The first gap of a non-separable two-dimensional optical lattice, without searching the zone

An atom in the infinite continuum has H = −(∂x² + ∂y²) + V, of period 2π in each coordinate, with

V = −0.8 C₁ − C₂ − 0.4 C₃ − 0.3 C₄ + 0.4 C₅
C₁ = cos x
C₂ = cos y
C₃ = cos 2y
C₄ = cos 2x cos y
C₅ = cos x cos 2y

All quantities are dimensionless, and Eₙ(k) is the nth Bloch level. Bound Δ = min E₂(k) − max E₁(k).

Bounds are rounded outwards (lower ones down, upper ones up). Percentages and bounds on Δ come from the printed numbers.

First compare with separable potentials. For factors in [−1, 1], a product falls short of 1 by at most the sum of their shortfalls, and is at most the mean of their squares. Both bounds are exact at the origin:

−1 + cos 2x + cos y ≤ C₄ ≤ 1/2 + (1/4) cos 4x + (1/4) cos 2y
−1 + cos x + cos 2y ≤ C₅ ≤ 1/2 + (1/4) cos 2x + (1/4) cos 4y
V ≥ V₋ = −0.55 − 0.4 cos x − 0.075 cos 4x − cos y − 0.075 cos 2y
V ≤ V₊ = 0.5 − 0.8 cos x − 0.2 cos 2x − 1.3 cos y − 0.4 cos 2y + 0.1 cos 4y

Their bands are sums of one-dimensional bands, whose edges are periodic or antiperiodic levels. Leaving out the constants:

axis | V₋: band 1 starts above | V₋: band 2 starts above | V₊: band 1 ends below
x | −0.076 | 0.427 | −0.254
y | −0.393 | 0.613 | −0.668

So E₁ ≤ 0.5 − 0.254 − 0.668 = −0.422 and, exciting along x, E₂ ≥ −0.55 + 0.427 − 0.393 = −0.516. These bounds overlap, so they don't decide whether there is a gap.

Next put walls at x, y = ±π. Every Bloch state is allowed by free (Neumann) walls, and every state within hard (Dirichlet) walls obeys any Bloch condition. So at all k, E₂ is at least the second free level N₂, and E₁ at most the first hard level D₁. The box's states separate by parity. Term by term V ≥ −(0.8×1 + 1×1 + 0.4×1 + 0.3×1 + 0.4×1) = −2.9, and subdividing the cell proves V ≥ v = −2.11.

The factor cosⁿ(x/2) vanishes on the walls, and has ⟨−∂x²⟩ = n²/(8n − 4) and ⟨cos hx⟩ = n!²/[(n − h)!(n + h)!]. The product with n = 2 and 2 has kinetic energy 1/3 + 1/3, and ⟨C₁⟩ = 2/3, ⟨C₂⟩ = 2/3, ⟨C₃⟩ = 1/6, ⟨C₄⟩ = 1/9 and ⟨C₅⟩ = 1/9. So D₁ ≤ −0.588, which with the bound from V₋ gives Δ ≥ 0.072.

N₂ is the least of the second all-even free level and the other parities' lowest ones. To see how one is bounded, take the lowest that is odd only in x.

function | kinetic energy t | mean square
f₁ = sin(x/2) | 0.25 | 1/2
f₂ = sin(x/2) cos y | 1.25 | 1/4
f₃ = sin(3x/2) | 2.25 | 1/2
f₄ = sin(3x/2) cos y | 3.25 | 1/4
f₅ = sin(x/2) cos 2y | 4.25 | 1/4
f₆ = sin(5x/2) | 6.25 | 1/2
f₇ = sin(3x/2) cos 2y | 6.25 | 1/4
f₈ = sin(5x/2) cos y | 7.25 | 1/4
f₉ = sin(x/2) cos 3y | 9.25 | 1/4
f₁₀ = sin(5x/2) cos 2y | 10.25 | 1/4
f₁₁ = sin(3x/2) cos 3y | 11.25 | 1/4

C₁f₁ = −(1/2) f₁ + (1/2) f₃
C₂f₁ = f₂
C₃f₁ = f₅
C₄f₁ = −(1/2) f₄ + (1/2) f₈
C₅f₁ = −(1/2) f₅ + (1/2) f₇
Vf₁ = 0.4 f₁ − f₂ − 0.4 f₃ + 0.15 f₄ − 0.6 f₅ + 0.2 f₇ − 0.15 f₈
C₁f₂ = −(1/2) f₂ + (1/2) f₄
C₂f₂ = (1/2) f₁ + (1/2) f₅
C₃f₂ = (1/2) f₂ + (1/2) f₉
C₄f₂ = −(1/4) f₃ + (1/4) f₆ − (1/4) f₇ + (1/4) f₁₀
C₅f₂ = −(1/4) f₂ + (1/4) f₄ − (1/4) f₉ + (1/4) f₁₁
Vf₂ = −0.5 f₁ + 0.1 f₂ + 0.075 f₃ − 0.3 f₄ − 0.5 f₅ − 0.075 f₆ + 0.075 f₇ − 0.3 f₉ − 0.075 f₁₀ + 0.1 f₁₁

Orthogonal to f₁ and f₂, H ≥ t + v ≥ 2.25 − 2.11 = 0.14. So E = −0.22 is a lower bound if the Schur complement of H − E on f₁ and f₂ is nonnegative. Each other function lowers that by at most the product of its couplings over t + v − E, which leaves 1/2 × [[a, b], [b, c]], with
a = 0.87 − 0.16/0.36 − 0.01125/1.36 − 0.18/2.36 − 0.02/4.36 − 0.01125/5.36 ≥ 0.334
c = 0.785 − 0.005625/0.36 − 0.045/1.36 − 0.125/2.36 − 0.0084375/4.36 − 0.045/7.36 − 0.0028125/8.36 − 0.005/9.36 ≥ 0.674
|b| = |−0.5 + 0.03/0.36 + 0.0225/1.36 − 0.15/2.36 − 0.0075/4.36| ≤ 0.466
As a > 0 and ac ≥ b², this level is at least −0.22. That is above the −0.516 from V₋.

In large bases of sines and cosines, Ritz's method and a Schur complement, with V ≥ −2.11 on the omitted functions, give:

walls | first function | its energy | lowest level | second level
free | 1 | 0 | [−0.710, −0.709] | [0.599, 0.600]
free | sin(y/2) | 0.75 | [0.373, 0.374] | –
free | sin(x/2) | 0.65 | [0.07558, 0.07559] | –
free | sin(x/2) sin(y/2) | 1.4 | [1.216, 1.217] | –
hard | cos(x/2) cos(y/2) | −0.4 | [−0.63352, −0.63351] | –

So N₂ ≥ 0.07558, from the sin(x/2) level, D₁ ≤ −0.63351, and Δ ≥ 0.70909. Conversely, E₂ ≤ 0.07559 at k = (1/2, 0) and E₁ ≥ −0.63352 at (1/2, 1/2), so Δ ≤ 0.70911. Reflected in the walls, a box's states are Bloch states, and here the walls lose nothing within the precision. Smaller bases, with at least one function for each level, fall short of that upper bound on Δ as follows.

kinetic energy up to | free functions | N₂ ≥ | D₁ ≤ | Δ ≥ | relative shortfall | time
1 | 6 | −1.17 | −0.39 | −0.78 | 210% | 9 ms
2.5 | 13 | −0.04 | −0.61 | 0.57 | 20% | 15 ms
5 | 22 | 0.072 | −0.623 | 0.695 | 2.0% | 8 ms
10 | 39 | 0.07548 | −0.63334 | 0.70882 | 0.041% | 9 ms
20 | 71 | 0.07558 | −0.63351 | 0.70909 | 0.0028% | 10 ms

Moving one pair of walls to 0 and 2π gives N₂ ≥ −0.659 and D₁ ≤ 0.098 for x; N₂ ≥ −0.685 and D₁ ≤ 0.416 for y. Each of these fails to separate the bands.